Bounds on the charge dispersion of a superconducting island with Josephson energy −30 cos φ + 0.6 cos 6φ

A superconducting island has H = 4(n − g)² + V in units of its charging energy e²/2C, with V = −30 cos φ + 0.6 cos 6φ. The phase φ has period 2π, and n = −i d/dφ counts Cooper pairs, with no cut-off. The offset charge is g. V has a local minimum of −29.4 at φ = 0; a local maximum of 30.6 at φ = π. Bound the charge dispersion, Δ, which is the ground energy at g = ½ minus that at g = 0.

Bounds, including derived ones, are rounded outwards (lower ones down, upper ones up). Percentages and the relative width of Δ's interval come from the printed numbers.

Gauging g away makes ψ periodic at g = 0 and antiperiodic at g = ½. Let E₀ be the lowest periodic level, and E₊ and E₋ the lowest even and odd antiperiodic ones, so that Δ = min(E₊, E₋) − E₀. In z = cos φ, V = 19.2z⁶ − 28.8z⁴ + 10.8z² − 30z − 0.6. Each of these states has the sign of a known function G, so μₜ = ∫zᵗ Gψ dφ are moments of a positive measure (Handy and Bessis). Write (H − E)Gh = GR, with primes for d/dz. Then ∫GRψ = 0 for h = zᵗ is their recursion, and their Hankel minors are nonnegative.
For E₀, with G = 1 and μ₀ = 1:
  R = (4z² − 4)h″ + 4zh′ + (19.2z⁶ − 28.8z⁴ + 10.8z² − 30z − 0.6 − E)h
  19.2μₜ₊₆ − 28.8μₜ₊₄ + 10.8μₜ₊₂ − 30μₜ₊₁ + [0.2(20t² − 3) − E]μₜ − 4t(t − 1)μₜ₋₂ = 0
  μ₆ = (3 + 5E + 150μ₁ − 54μ₂ + 144μ₄)/96
  μ₇ = (−17μ₁ + 5Eμ₁ + 150μ₂ − 54μ₃ + 144μ₅)/96
  μ₈ = (89 + 15E + 450μ₁ − 316μ₂ + 10Eμ₂ + 300μ₃ + 324μ₄)/192
  μ₄μ₆ − μ₅² = (3μ₄ + 5Eμ₄ + 150μ₁μ₄ − 54μ₂μ₄ + 144μ₄² − 96μ₅²)/96 ≥ 0
For E₊, with G = cos(φ/2) and μ₀ = 1:
  R = (4z² − 4)h″ + (8z − 4)h′ + (19.2z⁶ − 28.8z⁴ + 10.8z² − 30z + 0.4 − E)h
  19.2μₜ₊₆ − 28.8μₜ₊₄ + 10.8μₜ₊₂ − 30μₜ₊₁ + [0.4(10t² + 10t + 1) − E]μₜ − 4tμₜ₋₁ − 4t(t − 1)μₜ₋₂ = 0
  μ₆ = (−2 + 5E + 150μ₁ − 54μ₂ + 144μ₄)/96
  μ₇ = (20 − 42μ₁ + 5Eμ₁ + 150μ₂ − 54μ₃ + 144μ₅)/96
  μ₈ = (74 + 15E + 530μ₁ − 406μ₂ + 10Eμ₂ + 300μ₃ + 324μ₄)/192
  μ₄μ₆ − μ₅² = (−2μ₄ + 5Eμ₄ + 150μ₁μ₄ − 54μ₂μ₄ + 144μ₄² − 96μ₅²)/96 ≥ 0
For E₋, with G = sin(φ/2) and μ₀ = 1:
  R = (4z² − 4)h″ + (8z + 4)h′ + (19.2z⁶ − 28.8z⁴ + 10.8z² − 30z + 0.4 − E)h
  19.2μₜ₊₆ − 28.8μₜ₊₄ + 10.8μₜ₊₂ − 30μₜ₊₁ + [0.4(10t² + 10t + 1) − E]μₜ + 4tμₜ₋₁ − 4t(t − 1)μₜ₋₂ = 0
  μ₆ = (−2 + 5E + 150μ₁ − 54μ₂ + 144μ₄)/96
  μ₇ = (−20 − 42μ₁ + 5Eμ₁ + 150μ₂ − 54μ₃ + 144μ₅)/96
  μ₈ = (74 + 15E + 370μ₁ − 406μ₂ + 10Eμ₂ + 300μ₃ + 324μ₄)/192
  μ₄μ₆ − μ₅² = (−2μ₄ + 5Eμ₄ + 150μ₁μ₄ − 54μ₂μ₄ + 144μ₄² − 96μ₅²)/96 ≥ 0

An h with R > 0 contradicts this, and so excludes E. For G = 1 and E = −21.8,
  h = −z⁴ − 40z³ − 50z² − 40z − 10
  h′ = −4z³ − 120z² − 100z − 40
  h″ = −12z² − 240z − 100
  R = −19.2z¹⁰ − 768z⁹ − 931.2z⁸ + 384z⁷ + 1237.2z⁶ + 750z⁵ + 862.8z⁴ − 1220z³ − 720z² + 252z + 188
R is positive for −1 < z < 1. Here h changes sign at z ≈ −0.372. Kept only where h < 0, so that hR < 0, the test function is a trial state of energy below E, so E₀ < −21.8.
For G = cos(φ/2) and E = −23.5,
  h = z² + 0.5
  h′ = 2z
  h″ = 2
  R = 19.2z⁸ − 19.2z⁶ − 3.6z⁴ − 30z³ + 53.3z² − 23z + 3.95
R is positive for −1 < z < 1, with minimum 0.15 at z ≈ 0.936. As h > 0 too, the local energy E + R/h exceeds E, and E₊ > −23.5 (Barta).
The table has the best bounds found as more moments are used, each with an exactly checked h. Diagonalization guides the search for E.

moments up to | E₀ | E₊ | E₋ | Δ | seconds
z⁶ | [−29.5, 31.0] | [−28.5, 31.8] | [−28.5, 31.8] | ≤ 61.3 | 0.1
z⁸ | [−23.8, −17.9] | [−23.3, −20.2] | [−13.2, −1.3] | ≤ 3.6 | 0.09
z¹⁰ | [−22.99, −22.04] | [−22.97, −22.08] | [−8.56, −7.5] | ≤ 0.91 | 0.1
z¹² | [−22.67, −22.35] | [−22.62, −22.42] | [−8.39, −7.75] | ≤ 0.25 | 0.1
z¹⁶ | [−22.5099, −22.5083] | [−22.5097, −22.5083] | [−8.1395, −8.1379] | ≤ 0.0016 | 0.2
z²⁰ | [−22.509090, −22.509072] | [−22.5090491, −22.5090435] | [−8.138733, −8.138679] | [0.0000229, 0.0000465] | 0.4
z²⁴ | [−22.50908094, −22.50908079] | [−22.509046558, −22.509046483] | [−8.13870400, −8.13870373] | [0.000034232, 0.000034457] | 0.7
z²⁸ | [−22.5090808654, −22.5090808646] | [−22.5090465197, −22.5090465190] | [−8.1387038742, −8.1387038738] | [0.0000343449, 0.0000343464] | 0.6

The last interval for Δ has a width of 4.4×10⁻⁵ times its midpoint. At g = ½ the ground state is even about φ = 0 in this gauge, and the first excitation energy lies in [14.3703426448, 14.3703426459].

The same method gives Δ as the capacitance is scaled, with V and the unit of energy kept. The factors 2 and 3 were not tried, as diagonalization gives too small a Δ there. The semiclassical estimate is 2ω exp(−S)/√(eπ), where ω is a well's harmonic quantum and S the action under the barrier at ω/2 above the minimum.

factor | Δ | ω | S | estimate | against the nearer bound
0.5 | [0.0037033, 0.0037048] | 11.59 | 9.188 | 8.11×10⁻⁴ | 78% below
1 | [0.0000343449, 0.0000343464] | 8.198 | 13.540 | 7.39×10⁻⁶ | 78% below